Two-dimensional OHe⁹⁺ at a bond length of 0.3, odd in x: a lower bound from the local energy, built term by term

An electron moves in the xz plane around two fixed nuclei on the z axis: A, of charge 8, at z = −0.15, and B, of charge 2, at z = 0.15. Its distances are a from A and b from B. E is the lowest level that is odd in x. In atomic units, without the constant Coulomb energy between A and B,
  H = −∇²/2 + V, with V = −8/a − 2/b.
A large variational calculation gives E ≈ −19.4693 (computed), and the continuum for this symmetry starts at 0. The task is to prove a lower bound without a basis set.

The configurations are |a − b| ≤ 0.3 ≤ a + b. Let c = (a² + b² − 0.09)/(2ab), the cosine of the angle between the directions to A and B. The lowest state is unique and has no nodes beyond those that its symmetry forces, so it is χ times a function of a and b, where χ = x. As ∇²χ = 0, ∇²(χf) = χΔf, where Δf = ∇²f + 2∇χ·∇f/χ. Then
  |∇a|² = 1, |∇b|² = 1, ∇a·∇b = c, Δa = 3/a, Δb = 3/b.

The local energy of φ = χ exp(−S) is
  W = Hφ/φ = V + ΔS/2 − |∇S|²/2.
For any state ψ of this form, integration by parts gives ⟨ψ|H − W|ψ⟩ = ∫|∇ψ − ψ∇φ/φ|²/2 ≥ 0, so E ≥ inf W (Barta's inequality). Here S must be finite inside the region. It may have cusps, but no kink across a line, which would add a delta function to W. W is concave in the coefficients of S, so optimizing them is a convex problem with one constraint for each configuration, and only a few constraints are active. Adding a multiple of f to S changes W at the rate Δf/2 − ∇S·∇f. It can raise the best bound by at most its coefficient times the sum of these rates, weighted by the active constraints' Lagrange multipliers. Limits are for ε → 0⁺. Where W diverges, the constraint is that its leading coefficient is not negative, and the rates are those of that coefficient. The rates use the printed coefficients. Multipliers and optimized values are only computed. The multipliers add up to 1, apart from those where W diverges, and negligible ones are left out. “Proved” means that W ≥ the bound, with its denominators cleared, was verified rigorously for all configurations by Bernstein subdivision. Proved bounds are rounded down, and the gaps and their percentages come from the bounds and E as printed.

Start with S = αa + βb, for which
  W = (3α − 16)/(2a) + (3β − 4)/(2b) − α²/2 − β²/2 − αβc.
With β = 1.34 and α = 5.34, E ≥ −22.4 is proved, which leaves a gap of 2.9 to the computed E.
At the optimum, the active constraints are:
  (1) a = 0.5, b = 0.8 (on the axis, on the side of A): W = −α²/2 − αβ − β²/2 + 3α + 15β/8 − 37/2, multiplier 1
  (2) a = 0.3 + ε, b = ε (at B): εW → 3β/2 − 2, multiplier 3.2
  (3) a = ε, b = 0.3 + ε (at A): εW → 3α/2 − 8, multiplier 2.4
Constraint (1) lies on a = b − 0.3, where
  W = (3β − 4)/(2b) − (α + β)²/2 + 5(3α − 16)/(10b − 3).

Each new term comes from a scan of simple ones, with constants sized from the variational wave function. Every candidate in turn is added, with all the coefficients roughly optimized, and one is picked by how much of the gap it closes, with a penalty for a long Δf. The other candidates shown are sampled afterwards, favouring those that gain, but leaving out any that beat it or nearly tie. Pairs of the candidates shown are tried too, though some may be skipped. A pair is kept only if it looks clearly better than those tried that include the term picked and have no tiny coefficient. The search also tries dropping a term that it added earlier, or changing any constant in it. These tries are reported only when they are adopted.

Round 1. About 50 candidates are tried for a term γf, including these:
  f = ln(0.1 + (a − b)²), Δf = 6(a − b)/(a(0.1 + (a − b)²)) − 6(a − b)/(b(0.1 + (a − b)²)) + 4(1 − c)/(0.1 + (a − b)²) + 8(a − b)²(c − 1)/(0.1 + (a − b)²)².
  f = ln(1.3 − a + b), Δf = −3/(a(1.3 − a + b)) + 3/(b(1.3 − a + b)) + 2(c − 1)/(1.3 − a + b)².
  f = a²/(0.1 + a), Δf = 8/(0.1 + a) − 7a/(0.1 + a)² + 2a²/(0.1 + a)³.
  f = 1/(a + b), Δf = −3/(a(a + b)²) − 3/(b(a + b)²) + 4(1 + c)/(a + b)³.
  f = (a − b)⁶, Δf = 18(a − b)⁵/a − 18(a − b)⁵/b + 60(1 − c)(a − b)⁴.
One more from the sample is left out, because its weighted sum of rates is unreliable.
With all the coefficients optimized again:
  f | rates at (1), (2), (3) | weighted sum | best γ | bound
  ln(0.1 + (a − b)²) | −3.6, −4.7, −4.7 | −30 | −0.11 | −20.01
  ln(1.3 − a + b) | −0.70, 1.5, −0.94 | 1.8 | 2.2 | −19.70
  a²/(0.1 + a) | −3.5, 0, 0 | −3.5 | no gain (meaning under about 1% of what is left to gain)
  1/(a + b) | 6.8, −17, −17 | −88 | no gain
  (a − b)⁶ | −0.016, −0.022, −0.022 | −0.14 | −38 | −20.74
Keep ln(1.3 − a + b), so that S = αa + βb + γ ln(1.3 − a + b).
With γ = 2.23, β = −0.8 and α = 6.83, E ≥ −19.71 is proved, which leaves a gap of 0.24.
At the optimum, the active constraints are:
  (1) a = 0.242, b = 0.396 (on the side of A): multiplier 0.84
  (2) a = 0.43, b = 0.21 (on the side of B): multiplier 0.16

Round 2. About 50 candidates are tried for a term δf, including these:
  f = ln(1 + a² + b²), Δf = 16/(1 + a² + b²) − 4a²/(1 + a² + b²)² − 4b²/(1 + a² + b²)² − 8abc/(1 + a² + b²)².
  f = a/(a + b), Δf = 3/(a(a + b)) − (5 + 2c)/(a + b)² − 3a/(b(a + b)²) + 4a(1 + c)/(a + b)³.
  f = ln(0.4 − a + b), Δf = −3/(a(0.4 − a + b)) + 3/(b(0.4 − a + b)) + 2(c − 1)/(0.4 − a + b)².
  f = b²/(1 + b), Δf = 8/(1 + b) − 7b/(1 + b)² + 2b²/(1 + b)³.
  f = ln(0.8 + a − b), Δf = 3/(a(0.8 + a − b)) − 3/(b(0.8 + a − b)) + 2(c − 1)/(0.8 + a − b)².
  f = ln(0.5 + b), Δf = 3/(b(0.5 + b)) − 1/(0.5 + b)².
  f = ln(0.03 + (a − b)²), Δf = 6(a − b)/(a(0.03 + (a − b)²)) − 6(a − b)/(b(0.03 + (a − b)²)) + 4(1 − c)/(0.03 + (a − b)²) + 8(a − b)²(c − 1)/(0.03 + (a − b)²)².
With all the coefficients optimized again:
  f | rates at (1), (2) | weighted sum | best δ | bound
  ln(1 + a² + b²) | 1.1, 0.32 | 0.98 | 0.22 | −19.507
  a/(a + b) | −0.33, −2.0 | −0.60 | −0.039 | −19.683
  ln(0.4 − a + b) | −2.63, 17.7 | 0.62 | no gain
  b²/(1 + b) | 0.17, 1.3 | 0.35 | 0.41 | −19.608
  ln(0.8 + a − b) | 0.46, −4.6 | −0.35 | −0.034 | −19.693
  ln(0.5 + b) | −1.1, 2.1 | −0.59 | −0.20 | −19.619
  ln(0.03 + (a − b)²) | −3.3, −26 | −6.9 | −0.00085 | −19.698
Keep ln(1 + a² + b²), so that S = αa + βb + γ ln(1.3 − a + b) + δ ln(1 + a² + b²).
With δ = 0.23, γ = 2.58, β = −1.199 and α = 6.965, E ≥ −19.509 is proved, which leaves a gap of 0.040.
At the optimum, the active constraints are:
  (1) a = 0.51, b = 0.53 (on the side of A): multiplier 0.51
  (2) a = 0.145, b = 0.345 (on the side of A): multiplier 0.33
  (3) a = 0.31, b = 0.18 (on the side of B): multiplier 0.16

Round 3. About 50 candidates are tried for a term ηf, including these:
  f = ln(0.1 + (a − b)²).
  f = ab, Δf = 3a/b + 3b/a + 2c. It makes ε²W → −2η² at a = 1/ε + 0.3, b = 1/ε, so η = 0.
  f = a², Δf = 8. It makes ε²W → −2η² at a = 1/ε + 0.3, b = 1/ε, so η = 0.
  f = 1/(a + b).
  f = ln(0.4 + a − b), Δf = 3/(a(0.4 + a − b)) − 3/(b(0.4 + a − b)) + 2(c − 1)/(0.4 + a − b)².
  f = ln(a + b), Δf = 3/(a(a + b)) + 3/(b(a + b)) − 2(1 + c)/(a + b)².
  f = (a − b)³, Δf = −9a²/b + 39a + 9b²/a − 39b − 12ac + 12bc.
With all the coefficients optimized again:
  f | rates at (1), (2), (3) | weighted sum | best η | bound
  ln(0.1 + (a − b)²) | 3.5, −7.4, −5.4 | −1.5 | −0.0020 | −19.504
  1/(a + b) | 8.2, 1.6, 1.4 | 4.9 | 0.0029 | −19.494
  ln(0.4 + a − b) | −2.7, 5.9, −14 | −1.7 | −0.00059 | −19.506
  ln(a + b) | −6.9, 5.5, 4.9 | −0.92 | −0.022 | −19.489
  (a − b)³ | −0.021, −0.16, 0.21 | −0.030 | no gain
Keep ln(a + b), so that S = αa + βb + γ ln(1.3 − a + b) + δ ln(1 + a² + b²) + η ln(a + b).
With η = −0.022, δ = 0.133, γ = 2.4, β = −0.9768 and α = 6.911, E ≥ −19.4892 is proved, which leaves a gap of 0.020.
At the optimum, the active constraints are:
  (1) a = 0.42, b = 0.49 (on the side of A): multiplier 0.64
  (2) a = 0.15, b = 0.342 (on the side of A): multiplier 0.32
  (3) a = 0.24, b = 0.06 (between A and B, on the side of B): multiplier 0.02
  (4) a = 0.32, b = 0.15 (on the side of B): multiplier 0.02

Round 4. About 50 candidates are tried for a term ζf, including these:
  f = ln(a² + b²), Δf = 16/(a² + b²) − 4a²/(a² + b²)² − 4b²/(a² + b²)² − 8abc/(a² + b²)².
  f = ab/(2 + a + b), Δf = 3a/(b(2 + a + b)) + 3b/(a(2 + a + b)) + 2c/(2 + a + b) − a(5 + 2c)/(2 + a + b)² − b(5 + 2c)/(2 + a + b)² + 4ab(1 + c)/(2 + a + b)³.
  f = ln(0.2 + b), Δf = 3/(b(0.2 + b)) − 1/(0.2 + b)².
  f = ln(0.3 + a² + b²), Δf = 4(129 + 200a² + 200b²)/(3 + 10a² + 10b²)².
  f = ab/(1 + a + b), Δf = 3a/(b(1 + a + b)) + 3b/(a(1 + a + b)) + 2c/(1 + a + b) − a(5 + 2c)/(1 + a + b)² − b(5 + 2c)/(1 + a + b)² + 4ab(1 + c)/(1 + a + b)³.
The rates are left out, because not all their weighted sums are reliable.
With all the coefficients optimized again:
  f | best ζ | bound
  ln(a² + b²) | −0.0011 | −19.4865
  ab/(2 + a + b) | 0.27 | −19.4855
  ln(0.2 + b) | 0.00039 | −19.4886
  ln(0.3 + a² + b²) | −0.016 | −19.4841
  ab/(1 + a + b) | 0.14 | −19.4867
Keep ln(0.3 + a² + b²), so that S = αa + βb + γ ln(1.3 − a + b) + δ ln(1 + a² + b²) + η ln(a + b) + ζ ln(0.3 + a² + b²).
With ζ = −0.017, η = −0.028, δ = 0.124, γ = 2.31, β = −0.871 and α = 6.8781, E ≥ −19.4846 is proved, which leaves a gap of 0.015.
At the optimum, the active constraints are:
  (1) a = 0.49, b = 0.6 (on the side of A): multiplier 0.44
  (2) a = 0.185, b = 0.356 (on the side of A): multiplier 0.39
  (3) a = 0.363, b = 0.172 (on the side of B): multiplier 0.14
  (4) a = 0.07, b = 0.23 (between A and B, on the side of A): multiplier 0.03

Round 5. About 45 candidates are tried for a term κf, including these:
  f = ln(0.8 + a − b).
  f = (a − b)⁶.
  f = a/(0.5 + b), Δf = 3/(a(0.5 + b)) − 3a/(b(0.5 + b)²) − 2c/(0.5 + b)² + 2a/(0.5 + b)³.
  f = ln(0.5 + ab), Δf = 3a/(b(0.5 + ab)) + 3b/(a(0.5 + ab)) + 2c/(0.5 + ab) − a²/(0.5 + ab)² − b²/(0.5 + ab)² − 2abc/(0.5 + ab)².
With all the coefficients optimized again:
  f | rates at (1), (2), (3), (4) | weighted sum | best κ | bound
  ln(0.8 + a − b) | −0.32, 1.7, −6.6, 4.2 | −0.28 | −0.023 | −19.4790
  (a − b)⁶ | 0.00058, 0.010, 0.0078, 0.036 | 0.0063 | 0.42 | −19.4817
  a/(0.5 + b) | −1.83, 2.25, −5.92, 23.7 | −0.046 | no gain
  ln(0.5 + ab) | −3.8, 2.4, 3.3, 7.0 | −0.064 | −0.021 | −19.4837
Keep ln(0.8 + a − b), so that S = αa + βb + γ ln(1.3 − a + b) + δ ln(1 + a² + b²) + η ln(a + b) + ζ ln(0.3 + a² + b²) + κ ln(0.8 + a − b).
With κ = −0.023, ζ = −0.02, η = −0.03, δ = 0.1162, γ = 2.363, β = −0.9292 and α = 6.9578, E ≥ −19.4795 is proved, which leaves a gap of 0.010.

So far, S = 6.9578a − 0.9292b + 2.363 ln(1.3 − a + b) + 0.1162 ln(1 + a² + b²) − 0.03 ln(a + b) − 0.02 ln(0.3 + a² + b²) − 0.023 ln(0.8 + a − b)
gives E ≥ −19.4795. The gap is 0.35% of the first one, and 0.052% of the binding energy. Optimized, all the terms give −19.4790, and leaving out one that was added earlier would give:
  without ln(1.3 − a + b): −19.96
  without ln(1 + a² + b²): −19.516
  without ln(a + b): −19.506
  without ln(0.3 + a² + b²): −19.4873

The search went further. Those steps are left out, as each gained little or was not proved, but they did lead to a better bound. The best one proved is E ≥ −19.4785, which leaves a gap of 0.0092, and comes from
  S = 6.988a − 0.9756b + 2.4193 ln(1.3 − a + b) + 0.1257 ln(1 + a² + b²) − 0.0284 ln(a + b) − 0.02 ln(0.3 + a² + b²) − 0.026 ln(0.8 + a − b) − 0.0038 ln(0.4 − a + b).